A one-dimensional cluster ABCD with contact forces

The real line holds one particle A of mass 1, one particle B of mass 1, one particle C of mass 1 and one particle D of mass 4. H = Σpᵢ²/2mᵢ + Σgᵢⱼδ(xᵢ − xⱼ) over six pairs (ħ = 1), where g(AB) = 2, g(AC) = 1, g(AD) = −3, g(BC) = −1, g(BD) = −3 and g(CD) = −2. Is ABCD stable, and where is the bottom E of its spectrum?

Decimal bounds, including those on the margin of stability, are rounded outwards (lower ones down, upper ones up). Percentages come from the printed bounds.

A pair of reduced mass μ has the cusp exp(−κ|x|), with κ = −μg: κ(AB) = −2 × 1/2 = −1, κ(AC) = −1 × 1/2 = −1/2, κ(AD) = 3 × 4/5 = 12/5, κ(BC) = 1 × 1/2 = 1/2, κ(BD) = 3 × 4/5 = 12/5 and κ(CD) = 2 × 4/5 = 8/5. So AD is bound at −½ × 12/5 × 3 = −18/5, BC is bound at −½ × 1/2 × 1 = −1/4, BD is bound at −½ × 12/5 × 3 = −18/5 and CD is bound at −½ × 8/5 × 2 = −8/5.

Hall–Post: the internal kinetic energy is the sum of the pairs' relative ones with weights (mᵢ + mⱼ)/7, and each weight divides that pair's energy. Dropping the AB and AC repulsion leaves E ≥ −(18/5)/(5/7) − (1/4)/(2/7) − (18/5)/(5/7) − (8/5)/(5/7) = −2639/200 = −13.1950.

Barta: E is at least the least Hψ/ψ of any positive ψ. The product ψ of the six cusps cancels every δ, and decays in each gap at the rate a = Σκ of the pairs spanning it. With vᵢ = −∂ᵢ ln ψ/mᵢ, the twelve orderings up to reflection have
ordering | a | v | Hψ/ψ = −Σ½mv² | probability, rounded to sum to 1
ABCD | 9/10, 24/5, 32/5 | −9/10, −39/10, −8/5, 8/5 | −1441/100 | 0.0304
ABDC | 9/10, 24/5, 8/5 | −9/10, −39/10, 4/5, 8/5 | −1057/100 | 0.1217
ACBD | 9/10, 7/2, 32/5 | −9/10, −13/5, −29/10, 8/5 | −1311/100 | 0.0417
ACDB | 9/10, 7/2, 19/10 | −9/10, −13/5, 2/5, 19/10 | −591/100 | 0.1405
ADBC | 9/10, 5/2, 8/5 | −9/10, −2/5, 9/10, 8/5 | −241/100 | 0.2337
ADCB | 9/10, 5/2, 19/10 | −9/10, −2/5, 3/5, 19/10 | −271/100 | 0.1968
BACD | 19/10, 24/5, 32/5 | −19/10, −29/10, −8/5, 8/5 | −1241/100 | 0.0144
BADC | 19/10, 24/5, 8/5 | −19/10, −29/10, 4/5, 8/5 | −857/100 | 0.0576
BCAD | 19/10, 5/2, 32/5 | −19/10, −3/5, −39/10, 8/5 | −1471/100 | 0.0277
BDAC | 19/10, 7/2, 8/5 | −19/10, −2/5, 19/10, 8/5 | −521/100 | 0.0791
CABD | 8/5, 7/2, 32/5 | −8/5, −19/10, −29/10, 8/5 | −1241/100 | 0.0235
CBAD | 8/5, 5/2, 32/5 | −8/5, −9/10, −39/10, 8/5 | −1441/100 | 0.0329
The least value, in BCAD, proves E ≥ −1471/100 = −14.7100. The probabilities go as 1/Πa, and averaging with their unrounded values gives E ≤ −6.4557.

The v need not be a gradient. Squaring ∂ᵢ + mᵢvᵢ proves E ≥ −max Σ½mv² whenever the separation speeds of two neighbours, before and after their exchange, add up to at least −2g: −4 for AB, −2 for AC, 6 for AD, 2 for BC, 6 for BD and 4 for CD. The optimum rounds to this, with v reversed and negated in mirror images.
ordering | v | Σ½mv²
ABCD | −0.34, −2.91, −1.26, 1.12 | 7.59445
ABDC | −0.58, −3.16, 0.42, 2.04 | 7.5946
ACBD | −0.51, −2.31, −1.96, 1.2 | 7.5989
ACDB | −0.89, −2.4, 0.09, 2.93 | 7.5847
ADBC | −2.32, −0.47, 1.95, 2.26 | 7.58805
ADCB | −2.34, −0.4, 1.11, 2.8 | 7.59385
BACD | −0.99, −2.42, −1.52, 1.23 | 7.59925
BADC | −1.44, −2.86, 0.61, 1.86 | 7.6006
BCAD | −1.26, −0.08, −2.98, 1.08 | 7.57
BDAC | −2.63, −0.32, 2.21, 1.72 | 7.5845
CABD | −1.14, −1.34, −2.46, 1.23 | 7.5992
CBAD | −1.02, −0.2, −3.08, 1.07 | 7.5732
In ABDC, for instance, AB has −2.58 − 1.42 = −4 with BADC, BD has 3.58 + 2.42 = 6 with ADBC and DC has 1.62 + 2.38 = 4 with ABCD. Hence E ≥ −7.6006.

For an upper bound, let the rate in a gap depend freely on the two groups that it separates: a = 1.4 for A–BCD, 2.3 for B–ACD, 1.8 for C–ABD, 5.8 for D–ABC, 4.6 for AB–CD, 3.6 for AC–BD and 3.3 for AD–BC.
ordering | probability, rounded to sum to 1 | v | Σ½mv² | contacts Σga
ABCD | 0.0404 | −1.4, −3.2, −1.2, 1.45 | 11.03 | 2.8 − 4.6 − 11.6 = −13.4
ABDC | 0.1303 | −1.4, −3.2, 0.7, 1.8 | 8.700 | 2.8 − 13.8 − 3.6 = −14.6
ACBD | 0.0517 | −1.4, −2.2, −2.2, 1.45 | 10.03 | 1.4 − 3.6 − 17.4 = −19.6
ACDB | 0.1303 | −1.4, −2.2, 0.325, 2.3 | 6.256 | 1.4 − 7.2 − 6.9 = −12.7
ADBC | 0.1816 | −1.4, −0.475, 1.5, 1.8 | 4.176 | −4.2 − 9.9 − 1.8 = −15.9
ADCB | 0.1421 | −1.4, −0.475, 1, 2.3 | 4.576 | −4.2 − 6.6 − 2.3 = −13.1
BACD | 0.0246 | −2.3, −2.3, −1.2, 1.45 | 10.22 | 4.6 + 4.6 − 11.6 = −2.4
BADC | 0.0793 | −2.3, −2.3, 0.7, 1.8 | 7.890 | 4.6 − 13.8 − 3.6 = −12.8
BCAD | 0.0343 | −2.3, −1, −2.5, 1.45 | 10.48 | −2.3 + 3.3 − 17.4 = −16.4
BDAC | 0.1013 | −2.3, −0.325, 1.8, 1.8 | 6.096 | −6.9 − 10.8 + 1.8 = −15.9
CABD | 0.0402 | −1.8, −1.8, −2.2, 1.45 | 9.865 | 1.8 + 7.2 − 17.4 = −8.4
CBAD | 0.0439 | −1.8, −1.5, −2.5, 1.45 | 10.08 | −1.8 + 6.6 − 17.4 = −12.6
The unrounded entries give E ≤ −6.9852, and sums of 3, 8 and 24 such functions give −7.0542, −7.1527 and −7.1932 (1.2 s).

Against E ≤ −7.1932, relative gaps are 83% for Hall–Post, 104% for Barta and 5.5% for the unrounded v, whose bound is −7.5896 (30 ms). Dropping the AB repulsion lowers that to −9.189. Dropping the AC repulsion lowers that to −8.276. Uncertified, the optimum's multipliers (and the trial state) give probability 0.136 (0.161) to ADBC, 0.153 (0.136) to ABDC and 0.130 (0.129) to ACDB, the trial state's three likeliest orderings, while ⟨δ⟩ is 0.40 (0.66) for AB, 0.47 (0.66) for AC, 1.67 (1.64) for AD, 1.21 (1.22) for BC, 2.27 (2.27) for BD and 1.71 (1.72) for CD.

The same bound on the fragments gives thresholds of at least −6.4148 for A + BCD, at least −5.6137 for C + ABD, at least −4.4687 for B + ACD, −77/20 for AD + BC, −18/5 for AC + BD, −8/5 for AB + CD and at least −0.2501 for D + ABC. So ABCD is stable, by at least 0.7784, or about 11% of |E|.